Ising model on the stacked triangular lattice, with J₁, J₂, J₄ and h

The infinite stacked triangular lattice consists of the integer points (x, y, z), with metric R² = x² + xy + y² + 2z². Each site has a spin σ = ±1, and H = Σ J σᵢσⱼ − Σ h σᵢ, counting each pair once, with couplings labelled by symmetry class.

class | R² | example | pairs per site
1 | 1 | (0,0,0) to (1,0,0) | 3
2 | 2 | (0,0,0) to (0,0,1) | 1
4 | 4 | (0,0,0) to (2,0,0) | 3

Bound the ground-state energy per site, E₀, for (J₁, J₂, J₄, h) = (3, 1, 1, 4), (5, 2, −1, 19), (4, 1, 1, 1), (3, −1, −3, 10), (−6, 3, 6, 11) and (−3, −3, 3, 2).

With spatial averages M = ⟨σ⟩ and C = ⟨σᵢσⱼ⟩, the energy per site is E = 3J₁C₁ + J₂C₂ + 3J₄C₄ − hM. An inequality that holds in every state of a small cluster can be averaged over all the cluster's symmetry images. That makes it a linear constraint on these moments in any configuration, periodic or not. Below, a, b, c, … are the values on a cluster's sites, in order, and brackets give the classes of their pairs. Each step adds a constraint that the last optimum violates, and minimizes E again. The steps were picked from a wider search, with the final certificate known.

For (3, 1, 1, 4), E = −4M + 9C₁ + C₂ + 3C₄. Term by term, E ≥ −17 at the moments (M, C₁, C₂, C₄) = (1, −1, −1, −1).
On the pair a (0,0,0), b (1,0,0) [in class 1], L₁ = ⟨(1−a)(1−b)⟩ = 1 − 2M + C₁ ≥ 0. It was −2 at the last optimum; now linear programming gives E ≥ −13 at (0, −1, −1, −1).
On the equilateral triangle a (0,0,0), b (1,0,0), c (0,1,0) [all pairs in class 1], ⟨(a+b+c)²⟩ = 3 + 6C₁ ≥ 1, as the sum is odd, so L₂ = 1 + 3C₁ ≥ 0. It was −2; now E ≥ −25/3 at (1/3, −1/3, −1, −1).
On (0,0,0), (2,0,0) [in class 4], L₃ = ⟨(1−a)(1−b)⟩ = 1 − 2M + C₄ ≥ 0. It was −2/3; now E ≥ −7 at (0, −1/3, −1, −1).
On (0,0,0), (2,0,0), (0,2,0) [all pairs in class 4], (a+b+c)² ≥ 1 gives L₄ = 1 + 3C₄ ≥ 0. It was −2; now E ≥ −19/3 at (1/3, −1/3, −1, −1/3).
On (0,0,0), (0,0,1) [in class 2], L₅ = ⟨(1−a)(1−b)⟩ = 1 − 2M + C₂ ≥ 0. It was −2/3; now E ≥ −17/3 at (1/3, −1/3, −1/3, −1/3).
The certificate is E + 17/3 = L₁ + (8/3)L₂ + L₄ + L₅, in which no term is negative. From above, a search of periodic cells suggests σ = −1 only where x − y − z ≡ 0 mod 3 (3-site cell). Per cell 6 of 9, 2 of 3 and 6 of 9 pairs are antiparallel, which matches the optimum, so E₀ = −17/3.
Relative to the ordering energy (a uniformly random configuration’s energy minus this one’s), 17/3, the gap went 200%, 129%, 47%, 24%, 12%, 0, and dropping one constraint reopens it to 94% (L₂), 24% (L₄) or 12% (L₅). Dropping just L₁ costs nothing. For general couplings the multipliers are (h − 2J₂)/2 on L₁, (6J₁ + 2J₂ − h)/6 on L₂, J₄ on L₄ and J₂ on L₅. Varying h alone, the proof holds for 2 ≤ h ≤ 20. Below 2 the structure is beaten by σ = −1 only where 2x + y + 2z ≡ 0, 1 mod 4 (4-site cell), with moments (0, −1/3, −1, −1/3).

For (5, 2, −1, 19), E = −19M + 15C₁ + 2C₂ − 3C₄. With L₁ to L₅, E ≥ −15 at (1/3, −1/3, −1/3, 1).
On a (1,−1,0), b (0,0,0), c (1,0,0), d (2,0,0), e (0,1,0) [ab, ac, bc, be, cd, ce in class 1; ad, ae, de in a further class 3′, with R² = 3; bd in 4], ⟨(2a+3b+2c−d+2e−3)²⟩ = 31 − 48M + 48C₁ − 6C₄ ≥ 1, so L₆ = 5 − 8M + 8C₁ − C₄ ≥ 0. It was −4/3; now E ≥ −25/2 at (1/2, 0, 0, 1).
The certificate is E + 25/2 = 2L₅ + (15/8)L₆ + (9/8)(1 − C₄). Take σ = −1 only at (0,0,0), with periods (1,0,1), (1,0,−1), (0,2,0) (4-site cell). Per cell 6 of 12, 2 of 4 and 0 of 12 pairs are antiparallel, which matches the optimum, so E₀ = −25/2.
Relative to the ordering energy, 25/2, the gap went 20%, 0, and dropping one constraint reopens it to 16% (L₅) or 20% (L₆). The simpler choice of σ = −1 only where x − y − z ≡ 0 mod 3 (3-site cell) has moments (1/3, −1/3, −1/3, −1/3), so the certificate's nonzero term is 1 − C₄ = 4/3, and it lies (9/8)·(4/3) = 3/2 above the lower bound.

For (4, 1, 1, 1), E = −M + 12C₁ + C₂ + 3C₄. With L₁ to L₆, E ≥ −6 at (0, −1/3, −1, −1/3).
The certificate is E + 6 = 4L₂ + L₄ + (1/2)L₅ + (1/2)(1 + C₂). Take σ = −1 only where 2x + y + 2z ≡ 0, 1 mod 4 (4-site cell). Per cell 8 of 12, 4 of 4 and 8 of 12 pairs are antiparallel, which matches the optimum, so E₀ = −6.
Relative to the ordering energy, 6, dropping one constraint reopens the gap to 128% (L₂), 33% (L₄) or 5.6% (L₅). For general couplings the multipliers are J₁ on L₂, J₄ on L₄, h/2 on L₅ and (2J₂ − h)/2 on (1 + C₂). Varying J₄ alone, the proof holds for J₄ ≥ 0. Below 0 the structure is beaten by σ = −1 only where y + z ≡ 0 mod 2 (2-site cell), with moments (0, −1/3, −1, 1).

For (3, −1, −3, 10), E = −10M + 9C₁ − C₂ − 9C₄. With L₁ to L₆, E ≥ −15 at (1/2, 0, 1, 1).
The certificate is E + 15 = L₁ + L₆ + (1 − C₂) + 8(1 − C₄). Take σ = −1 only at (0,0,0), with periods (0,0,1), (2,0,0), (0,2,0) (4-site cell). Per cell 6 of 12, 0 of 4 and 0 of 12 pairs are antiparallel, which matches the optimum, so E₀ = −15.
Relative to the ordering energy, 15, dropping one constraint reopens the gap to 3.3% (L₁) or 8.9% (L₆). As C₁ = −L₁ + (1/4)L₆ − (1/4)(1 − C₄), any configuration within ε of E₀ has −ε ≤ C₁ ≤ (1/4)ε.

For (−6, 3, 6, 11), E = −11M − 18C₁ + 3C₂ + 18C₄. With L₁ to L₆, E ≥ −86/3 at (1/3, 1, −1/3, −1/3).
On (0,0,0), (1,0,0), (2,0,0) [ab, bc in 1; ac in 4], (a−b+c)² ≥ 1 gives L₇ = 1 − 2C₁ + C₄ ≥ 0. It was −4/3; now E ≥ −50/3 at (1/3, 1/3, −1/3, −1/3).
On a (2,−1,0), b (0,0,0), c (1,0,0), d (2,0,0), e (3,0,0), f (0,1,0), g (1,1,0), k (2,1,0), l (−1,2,0), m (0,2,0), o (1,2,0), p (2,2,0), r (0,3,0), add these lines, whose means follow the arrows:
  −2(c + d + f + k + m + o) − 8(a + b + e + g + l + p + r) → −68M
  −7(ac + ad + bc + bf + de + ek + fl + kp + lm + mr + op + or) − 8(cd + cf + dk + fm + ko + mo) → −132C₁
  14(co + dm + fk) + 9(af + ak + bd + bm + ce + cl + dp + eo + fr + kr + lo + mp) → 150C₄
  4(ab + ae + ag + bg + bl + eg + ep + gl + gp + gr + lr + pr) − 8(ck + cm + df + do + fo + km) → 0, in class 3′
Over 2¹³ states the least sum is −106, so L₈ = 53 − 34M − 66C₁ + 75C₄ ≥ 0. It was −16/3; now E ≥ −270/17 at (3/17, 1/3, −11/17, −1/3).
On a cluster of 19 sites, optimized weights (not listed), checked on all 2¹⁹ states, give L₉ = 83 − 16M − 126C₁ + 123C₄ ≥ 0. It was −48/17; now E ≥ −298/19 at (5/19, 7/19, −9/19, −5/19).
The certificate is E + 298/19 = 3L₅ + (31/38)L₇ + (13/114)L₈ + (4/57)L₉. Take σ = −1 only at (0,−1,0), (1,−1,0), (−1,0,0), (0,0,0), (1,0,0), (−1,1,0), (0,1,0), (−1,0,1), (1,1,1), (2,1,1), (0,2,1), (1,2,1), (0,3,1), (1,3,1), with periods (0,0,2), (3,2,0), (−2,5,0) (38-site cell). Per cell 36 of 114, 24 of 38 and 72 of 114 pairs are antiparallel, and the moments are (5/19, 7/19, −5/19, −5/19), so −298/19 ≤ E₀ ≤ −286/19. The gap, 3·(4/19) = 12/19, comes from L₅ = 4/19. The search did not close it.
Relative to the ordering energy, 286/19, the gap went 90%, 11%, 5.5%, 4.2%, and dropping one constraint widens it to 19% (L₅), 7.3% (L₇), 6.3% (L₈) or 5.5% (L₉). The simpler choice of σ = −1 only where y + 2z ≡ 0, 1 mod 4 (4-site cell) has moments (0, 1/3, −1, −1/3), so the certificate's nonzero term is L₈ = 6, and it lies (13/114)·6 = 13/19 above the lower bound.

For (−3, −3, 3, 2), E = −2M − 9C₁ − 3C₂ + 9C₄. With L₁ to L₉, E ≥ −175/19 at (5/19, 7/19, 1, −5/19).
The certificate is E + 175/19 = (25/152)L₇ + (2/57)L₈ + (23/456)L₉ + 3(1 − C₂). Take σ = −1 only where 2x − 3y ≡ 0, 1, 3, 5, 6, 8, 17 mod 19 (19-site cell). Per cell 18 of 57, 0 of 19 and 36 of 57 pairs are antiparallel, which matches the optimum, so E₀ = −175/19.
Relative to the ordering energy, 175/19, dropping one constraint reopens the gap to 1.0% (L₇), 1.1% (L₈) or 1.5% (L₉). As C₄ = −5/19 − (269/228)L₇ − (2/171)L₈ + (17/684)L₉, any configuration within ε of E₀ has −5/19 − (538/75)ε ≤ C₄ ≤ −5/19 + (34/69)ε.

The searches whose results were kept took 2 s.